A wire network of eight cells at flux 1/3 per square

· · 1 · · ·
· 2 3 4 · ·
· 2 3 5 6 6
7 8 8 8 · ·

Equal digits mark the unit squares of one cell, and thin wires follow the cells' outlines. With f = 1/3 flux quanta per square, bound the lowest eigenvalue λ of (−i d/ds − a)², where a is the vector potential along a wire and junctions are Kirchhoff. In a superconductor, λ sets the Little–Parks shift of Tc.

Bounds are rounded outwards (lower ones down, upper ones up). Percentages come from the printed bounds.

From the picture's lower left corner, the junctions are at A(2, 3), B(3, 3), C(3, 2), D(4, 2), E(1, 1), F(2, 1), G(3, 1), H(4, 1), I(1, 0). A ring of length P whose flux is δ from an integer costs at least (2πδ/P)². Share out each wire's kinetic energy among rings:

cells enclosed | wires | P | flux | level | share | share×level ≥
1 | AB AB′ | 4 | 1/3 | π²/36 | 1/4 | 0.0685
2 | AE AF EF | 6 | 2/3 | π²/81 | 1/4 | 0.0304
4 | BC BD CD | 4 | 1/3 | π²/36 | 1/4 | 0.0685
5 | CD CG DH GH | 4 | 1/3 | π²/36 | 1/4 | 0.0685
6 | DH DH′ | 6 | 2/3 | π²/81 | 1/4 | 0.0304
7 | EI EI′ | 4 | 1/3 | π²/36 | 1/4 | 0.0685
2, 8 | AE AF EI FG GH HI | 12 | 5/3 | π²/324 | 1/4 | 0.0076
5, 8 | CD CG DH EF EI FG HI | 10 | 4/3 | π²/225 | 1/2 | 0.0219
7, 8 | EF EI′ FG GH HI | 10 | 4/3 | π²/225 | 1/4 | 0.0109
4, 5, 6 | BC BD CG DH′ GH | 10 | 4/3 | π²/225 | 1/4 | 0.0109

No wire's shares may exceed 1 in all, and each wire collects share×level from every ring through it. The phase θ is for later.

wire | cells beside it | ℓ | θ = 2πf∫x dy | share used | cost per probability
AB | 1, 3 | 1 | 0 | 1/4 | 0.0685
AB′ | 1 | 3 | −2π/3 | 1/4 | 0.0685
AE | 2 | 3 | −4π/3 | 1/2 | 0.0304 + 0.0076 = 0.0380
AF | 2, 3 | 2 | −8π/3 | 1/2 | 0.0304 + 0.0076 = 0.0380
BC | 3, 4 | 1 | −2π | 1/2 | 0.0685 + 0.0109 = 0.0794
BD | 4 | 2 | −8π/3 | 1/2 | 0.0685 + 0.0109 = 0.0794
CD | 4, 5 | 1 | 0 | 1 | 0.0685 + 0.0685 + 0.0219 = 0.1589
CG | 3, 5 | 1 | −2π | 1 | 0.0685 + 0.0219 + 0.0109 = 0.1013
DH | 5, 6 | 1 | −8π/3 | 1 | 0.0685 + 0.0304 + 0.0219 = 0.1208
DH′ | 6 | 5 | −4π | 1/2 | 0.0304 + 0.0109 = 0.0413
EF | 2, 8 | 1 | 0 | 1 | 0.0304 + 0.0219 + 0.0109 = 0.0632
EI | 7, 8 | 1 | −2π/3 | 1 | 0.0685 + 0.0076 + 0.0219 = 0.0980
EI′ | 7 | 3 | 0 | 1/2 | 0.0685 + 0.0109 = 0.0794
FG | 3, 8 | 1 | 0 | 1 | 0.0076 + 0.0219 + 0.0109 = 0.0404
GH | 5, 8 | 1 | 0 | 1 | 0.0685 + 0.0076 + 0.0109 + 0.0109 = 0.0979
HI | 8 | 4 | −8π/3 | 1 | 0.0076 + 0.0219 + 0.0109 = 0.0404

The cheapest wire bounds the whole, so λ ≥ 0.0380, set by AE and AF. From above, London's trial state has constant modulus. If its phase winds (0, 1, 1, 0, 0, 1, 0, 1) times around the cells, its loop currents 2πj obey Kirchhoff's equations, with lengths as resistances and winding − flux as the source:

4j₁ − j₃ = −1/3
6j₂ − 2j₃ − j₈ = 1 − 2/3
−j₁ − 2j₂ + 6j₃ − j₄ − j₅ − j₈ = 1 − 2/3
−j₃ + 4j₄ − j₅ = −1/3
−j₃ − j₄ + 4j₅ − j₆ − j₈ = −1/3
−j₅ + 6j₆ = 1 − 2/3
4j₇ − j₈ = −1/3
−j₂ − j₃ − j₅ − j₇ + 8j₈ = 1 − 1

Thus j ≈ (−0.07571, 0.06395, 0.03048, −0.09899, −0.09310, 0.04004, −0.08598, −0.01058), and Σj×(right side) ≈ 0.16275. Times 4π², over the total length 31, this gives λ ≤ 0.2073. The windings (0, 0, 1, 0, 0, 1, 0, 1) give the next-lowest value, 0.3054.

Solving on each wire gives an exact count. The levels below k² number Σ⌊kℓ/π⌋ plus the negative pivots of the Hermitian matrix with diagonal Σ cot kℓ and off-diagonals −Σexp(iθ)/sin kℓ.

Here every kℓ is below π, so only the pivots count.

k | pivots, A to I | count
0.4022 | 4.08, 4.83, 5.70, 3.88, 5.09, 3.95, 4.02, 1.41, 0.0023 | 0
0.4023 | 4.07, 4.83, 5.70, 3.88, 5.09, 3.94, 4.02, 1.41, −0.0019 | 1

The count gives 0.161764 ≤ λ ≤ 0.161846. The rings reach 23% of that upper bound, and London's exceeds it by 28%.

The three methods at this and other fields:

flux f | rings' bound, best shares | λ | London's bound | windings
1/20 | 0.0219 | 0.0324 to 0.0325 | 0.0331 | (0, 0, 0, 0, 0, 0, 0, 0)
1/10 | 0.0427 | 0.0914 to 0.0915 | 0.116 | (0, 0, 0, 0, 0, 0, 0, 1)
1/5 | 0.0654 | 0.145 to 0.146 | 0.178 | (0, 0, 1, 0, 0, 0, 0, 1)
3/10 | 0.0685 | 0.164 to 0.165 | 0.213 | (0, 1, 1, 0, 0, 1, 0, 1)
1/3 | 0.0403 | 0.161764 to 0.161846 | 0.208 | (0, 1, 1, 0, 0, 1, 0, 1)
2/5 | 0.0484 | 0.165 to 0.166 | 0.278 | (0, 1, 1, 1, 0, 1, 0, 1)
1/2 | 0.0782 | 0.157 to 0.158 | 0.303 | (0, 1, 1, 1, 0, 1, 0, 2)